Lowest level of a nonomino with free and hard walls

· A · ·
B C D ·
E F G H
I · · ·

In the union of these 9 unit squares, a particle has the energy ∫|∇ψ|² + ∮αψ², so that ∂ψ/∂n + αψ = 0 on the boundary. Here α = ∞ (hard, ψ = 0) along the bottom of I, the top of A and the top of H; and α = 0 (free, or Neumann) on every other wall. Bound the lowest eigenvalue λ, in the continuum. Then bound the probabilities of some well-occupied squares.

Bounds, including those on probabilities, are rounded outwards (lower ones down, upper ones up). Gaps and the probabilities' ranges come from the printed bounds.

Along a straight run of squares, the energy per unit probability is at least the lowest level of an interval with the same length and end coefficients.

direction | runs | length | α at the ends | level ≥
along x | A, I | 1 | 0, 0 | 0
along x | BCD | 3 | 0, 0 | 0
along x | EFGH | 4 | 0, 0 | 0
along y | ACF, BEI | 3 | 0, ∞ | 0.274
along y | DG | 2 | 0, 0 | 0
along y | H | 1 | 0, ∞ | 2.467

No square's two runs are cheaper than D's, so slicing gives only λ ≥ 0.

From above, try a piecewise bilinear ψ with these corner values:

 ·  0  0  ·  ·
20 14 10 10  ·
18 17 12  0  0
12 13 12  6  2
 0  0  ·  ·  ·

Summed over A to I, ∫|∇ψ|² = (904 + 100 + 160 + 456 + 154 + 94 + 576 + 136 + 940)/6 = 1760/3 and ∫ψ² = (1744 + 10756 + 6400 + 2496 + 8176 + 6604 + 2304 + 208 + 1876)/36 = 10141/9. So λ ≤ 5280/10141 ≤ 0.5207.

Hersch's method gives each shared edge its own number p, and adds p∫ψ² over that edge to the energy on one side and −p∫ψ² on the other, which changes nothing in total. Each square then separates into intervals with these Robin coefficients at their ends (α at walls), and λ is at least the lowest square's level. The table gives each interval's two coefficients and its ground state, with rounded constants and coordinates measured within the square, and adds up the exact levels, each rounded down.

square | x ends: ground state | y ends: ground state | level ≥
A | (0, 0): 1 | (−0.88, ∞): sin(0.593(1−y)) | 0.351
B | (0, 0.27): cos(0.497x) | (0.09, 0): cos(0.296(1−y)) | 0.247 + 0.087 = 0.334
C | (−0.27, −0.11): cosh(0.632(1−x) − 0.18) | (0.05, 0.88): cos(0.857y − 0.058) | −0.400 + 0.734 = 0.334
D | (0.11, 0): cos(0.326(1−x)) | (0.25, 0): cos(0.480(1−y)) | 0.106 + 0.230 = 0.336
E | (0, −0.2): cosh(0.463x) | (0.88, −0.09): cos(0.747y − 0.87) | −0.215 + 0.558 = 0.343
F | (0.2, 0.2): cos(0.622x − 0.31) | (0, −0.05): cosh(0.225y) | 0.387 − 0.051 = 0.336
G | (−0.2, 1.31): sin(0.782(1−x) + 0.54) | (0, −0.25): cosh(0.522y) | 0.611 − 0.273 = 0.338
H | (−1.31, 0): cosh(1.46(1−x)) | (0, ∞): cos(πy/2) | −2.131 + 2.467 = 0.336
I | (0, 0): 1 | (∞, −0.88): sin(0.593y) | 0.351

Hence λ ≥ 0.334, set by B and C. Subdividing tightens this. Each row below uses the optimal p on its grid for the lower bound, and Rayleigh–Ritz with piecewise biquadratic functions for the upper one. Graded parts grow as 1:3:5:… from both ends.

parts per side | numbers p | functions | lower | upper | gap/upper | time
1 | 10 | 44 | 0.338 | 0.451 | 25% | 9 ms
2 equal | 56 | 162 | 0.365 | 0.437 | 16% | 20 ms
4 graded | 256 | 614 | 0.391 | 0.424 | 7.8% | 40 ms
8 graded | 1088 | 2382 | 0.404 | 0.418 | 3.3% | 0.1 s
16 graded | 4480 | 9374 | 0.4104 | 0.4158 | 1.3% | 0.5 s

Add a potential ±v where the ground state has probability P. As a trial state it gives λ(±v) ≤ λ ± vP, so with λ ≤ 0.4158, Hersch's lower bounds on λ(+v) and λ(−v) confine P.

place | v | λ(+v) ≥ | λ(−v) ≥ | proved range of P | best trial state
B | 0.5 | 0.5056 | 0.2771 | 17.9% to 27.8% | 22.9%
E | 0.5 | 0.4837 | 0.3146 | 13.5% to 20.3% | 17.1%
F | 0.5 | 0.4864 | 0.3176 | 14.1% to 19.7% | 16.8%
C | 0.5 | 0.4811 | 0.3270 | 13.0% to 17.8% | 15.4%